Electron capture from hydrogen (n = 4) into Li²⁺ (n = 10)

An electron in ℝ³ has H = −½Δ − 3/r_A − 1/r_B in atomic units, with A and B fixed R apart. In ξ = (r_A+r_B)/R and η = (r_B−r_A)/R, the level 12oπ of LiH³⁺ has axial angular momentum m = 1, no node in ξ and 10 nodes in η, and 13qπ has one more in η (the names are those of the united atom). How close do their energies E come for 100 ≤ R ≤ 170?

Bounds are rounded outwards (lower ones down, upper ones up). Percentages and the tables' bounds on the gap come from the printed numbers.

A's n = 10 parabolic state with n₁ = 0, n₂ = 8 has E ≈ −0.04500 − 1/R − 40/R² − 4750/(3R³), and B's n = 4 state with n₂ = 2 has E ≈ −1/32 − 3/R − 36/R² − 216/R³. To order 1/R these uncertified curves meet at 2/(11/800) = 145, and with all their terms at 138. Their combinations have 8 + 2 = 10 or 11 nodes in η.

With E = −2p²/R², 2r_Ar_B(H−E) is the sum of X = −∂(ξ²−1)∂ + 1/(ξ²−1) + p²(ξ²−1) − 4Rξ on ξ > 1 and Y = −∂(1−η²)∂ + 1/(1−η²) + p²(1−η²) − 2Rη on |η| < 1. Both levels use X's lowest eigenvalue α, with Y's eleventh or twelfth β. Those never coincide, so 12oπ and 13qπ can't cross. As α + β grows with p and vanishes at a level, the level is above a trial energy exactly when α + β > 0 there. On Laguerre and Legendre series, X and Y are diagonal plus a sum of squares. Dropping the squares beyond a cut gives exact floors under α and β, and zeroing the coefficients beyond it gives ceilings.
At R = 135.8 and p = 22.633, 12oπ has α ≤ −477.72 and β ≤ 477.67, so α + β ≤ −0.05, and 13qπ has α ≥ −477.73 and β ≥ 477.76, so α + β ≥ 0.03. In Y, 512.3(1−η²) − 271.6η crests at η = −0.27 with the value 548.3, 70.6 above 12oπ's β ≈ 477.7, so the electron has to tunnel from B to A.

At 135.8, cuts at N Laguerre and L Legendre terms give:
N | L | 12oπ | 13qπ | apart by at least | time
3 | 27 | [−0.0573, −0.0555] | [−0.0556, −0.0550] | overlap | 10 ms
3 | 30 | [−0.05572, −0.05555] | [−0.05559, −0.05551] | overlap | 20 ms
3 | 33 | [−0.055592, −0.055563] | [−0.055572, −0.055546] | overlap | 20 ms
4 | 33 | [−0.0555662, −0.0555642] | [−0.0555487, −0.0555468] | 0.0000155 | 20 ms
4 | 36 | [−0.0555648, −0.0555645] | [−0.0555474, −0.0555471] | 0.0000171 | 20 ms
5 | 36 | [−0.0555646, −0.0555645] | [−0.0555472, −0.0555471] | 0.0000173 | 20 ms

From 100 to 170 the two trade places. The last column has each one's probability (uncertified) of being on B's side of the crest in Y's potential.
R | 12oπ | 13qπ | gap ≤ | on B
100 | [−0.0660, −0.0659] | [−0.0623, −0.0622] | 0.0038 | 0.91, 0.17
135.3 | [−0.055659, −0.055658] | [−0.055612, −0.055611] | 4.8×10⁻⁵ | 0.96, 0.04
135.65 | [−0.055591, −0.055590] | [−0.055569, −0.055568] | 2.3×10⁻⁵ | 0.79, 0.21
135.8 | [−0.05556455, −0.05556454] | [−0.05554718, −0.05554717] | 1.74×10⁻⁵ | 0.51, 0.49
136 | [−0.055537, −0.055536] | [−0.055513, −0.055512] | 2.5×10⁻⁵ | 0.15, 0.85
136.3 | [−0.055501, −0.055500] | [−0.055456, −0.055455] | 4.6×10⁻⁵ | 0.03, 0.97
170 | [−0.0528, −0.0527] | [−0.0503, −0.0502] | 0.0026 | <0.01, >0.99

A table says nothing between its rows, but the product RE falls as R grows, by the virial theorem. So on a stretch [x, y] the gap is at least (y × 13qπ's floor at y − x × 12oπ's ceiling at x)/y. For instance,
on [162.2, 170], (162.2×0.0532 − 170×0.0503)/170 ≥ 0.000459;
on [156.2, 162.2], (156.2×0.0536 − 162.2×0.0513)/162.2 ≥ 0.000317;
on [151.6, 156.2], (151.6×0.054 − 156.2×0.0521)/156.2 ≥ 0.000309;
on [135.822, 135.845], (135.822×0.055561 − 135.845×0.05554)/135.845 ≥ 1.15×10⁻⁵;
on [135.799, 135.822], (135.799×0.0555646 − 135.822×0.0555438)/135.822 ≥ 1.13×10⁻⁵;
on [135.776, 135.799], (135.776×0.0555684 − 135.799×0.0555474)/135.799 ≥ 1.15×10⁻⁵;
on [107.3, 114.1], (107.3×0.0631 − 114.1×0.059)/114.1 ≥ 0.000339;
on [100, 107.3], (100×0.0659 − 107.3×0.0605)/107.3 ≥ 0.000916.
56 stretches prove a gap of at least 1.00×10⁻⁵, 94 stretches (2.9 s) prove 1.60×10⁻⁵, and 175 stretches (5.2 s) prove 1.71×10⁻⁵. So the least gap is in [1.71×10⁻⁵, 1.74×10⁻⁵], which fixes it to 1.8%; its top end is 0.056% of hydrogen's n = 4 binding energy.

The slopes of the two series differ by 2/R² − 8/R³ − 4102/R⁴ = 9.30×10⁻⁵ at R = 136. With that, Landau–Zener theory (no bound) gives even odds of capture in one passage at the radial speed π(1.74×10⁻⁵)²/(2 ln 2 × 9.30×10⁻⁵) = 7.4×10⁻⁶.